Which solvable potential comes closest to a sum of two powers in two dimensions?

In the continuum in two dimensions, H = −∇² + V(r) (ħ = 1, mass ½), with V(r) = r − 15/r. With n radial nodes, bound the levels (n = 0, m = 0), (n = 0, |m| = 1), (n = 0, |m| = 2) and (n = 2, m = 0) by pointwise comparison with solvable potentials. Errors, in brackets, are relative to the kinetic energy.

Bounds are rounded outwards (lower ones down, upper ones up). Errors and the gap come from the printed numbers.

Let U be V plus the centrifugal term. If U − W ≥ c everywhere, min–max puts each level above c plus W's level, and U − W ≤ c puts it below. Each c is proved in interval arithmetic, for rounded parameters. Only some of the forms tried are listed. On each side the last is the best, leaving aside any that barely improves on a simpler one. Errors are measured from the middle of the node count's interval.

For n = 0, m = 0, U = r − 15/r − 0.25/r², and a validated node count gives −224.9334 < E < −224.9333, with a kinetic energy near 225.
- The Coulomb form, W = s(s − 1)/r² − b/r, has the level −b²/(2n + 2s)². With s = 0.5 and b = 15: W = −0.25/r² − 15/r and U − W ≥ 0, tightest at r = 0. Adding −(15/1)² ≈ −225.0000 gives E ≥ −225.000 (0.030%).
- From below, the search found no gain from moving s away from 0.5 in the Coulomb form.
- The oscillator form, W = s(s − 1)/r² + b²r², has the level b(4n + 2s + 1). With s = 0.5 and b = 55.4: W = −0.25/r² + 3069.16r² and U − W ≤ −166.9, tightest at r ≈ 0.13. Adding 55.4·2 ≈ 110.8 gives E ≤ −56 (75%).
- From above, the search found no gain from moving s away from 0.5 in the oscillator form.
The gap is 75%. This is how far the two best curves lie from U:
r | 0.0072 | 0.023 | 0.056 | 0.11 | 0.19
probability inside r | 2% | 15% | 50% | 84% | 98%
Coulomb, below | 0.007 | 0.02 | 0.06 | 0.1 | 0.2
oscillator, above | 1917 | 487 | 111 | 6 | 23

For n = 0, |m| = 1, U = r − 15/r + 0.75/r², and a validated node count gives −24.60196 < E < −24.60195, with a kinetic energy near 25.4.
- Coulomb, with s = 1.5 and b = 15.1: W = 0.75/r² − 15.1/r and U − W ≥ 0.6324, tightest at r ≈ 0.32. Adding −(15.1/3)² ≈ −25.334 gives E ≥ −24.71 (0.43%).
- Oscillator, with s = 1.5 and b = 7.27: W = 0.75/r² + 52.8529r² and U − W ≤ −42.61, tightest at r ≈ 0.52. Adding 7.27·4 ≈ 29.08 gives E ≤ −13.5 (44%).
- The trigonometric Rosen–Morse form, W = s(s − 1)α²/sin²(αr) − bα cot(αr), has the level −b²/(2n + 2s)² + α²(n + s)² inside a wall at π/α. With α = 0.45, s = 1.5 and b = 15: W = 0.151875/sin²(0.45r) − 6.75 cot(0.45r) and U − W ≤ −0.05062, tightest at r = 0. Adding 0.675² − (15/3)² ≈ −24.544375 gives E ≤ −24.5949 (0.028%).

For n = 0, |m| = 2, U = r − 15/r + 3.75/r², and a validated node count gives −8.0287 < E < −8.0286, with a kinetic energy near 9.92.
- Coulomb, with s = 2.5 and b = 15.6: W = 3.75/r² − 15.6/r and U − W ≥ 1.549, tightest at r ≈ 0.77. Adding −(15.6/5)² ≈ −9.734 gives E ≥ −8.19 (1.6%).
- Oscillator, with s = 2.5 and b = 2.41: W = 3.75/r² + 5.8081r² and U − W ≤ −19.558, tightest at r ≈ 1.1. Adding 2.41·6 ≈ 14.460 gives E ≤ −5.09 (30%).
- Trigonometric Rosen–Morse, with α = 0.43, s = 2.5 and b = 15: W = 0.693375/sin²(0.43r) − 6.45 cot(0.43r) and U − W ≤ −0.1735, tightest at r ≈ 1.2. Adding 1.075² − (15/5)² ≈ −7.8444 gives E ≤ −8.017 (0.12%).

For n = 2, m = 0, U = r − 15/r − 0.25/r², and a validated node count gives −7.767 < E < −7.766, with a kinetic energy near 10.2.
- Coulomb, with s = 0.5 and b = 15.6: W = −0.25/r² − 15.6/r and U − W ≥ 1.549, tightest at r ≈ 0.77. Adding −(15.6/5)² ≈ −9.734 gives E ≥ −8.19 (4.2%).
- Trigonometric Rosen–Morse, with α = 0.38, s = 1 and b = 15.8: W = −6.004 cot(0.38r) and U − W ≤ 0.8, tightest at r ≈ 0.74. Adding 1.14² − (15.8/6)² ≈ −5.63 gives E ≤ −4.8 (29%).

By these comparisons, the step from (n = 0, |m| = 2) up to (n = 2, m = 0) is between −0.2 and 3.4, which leaves their order open.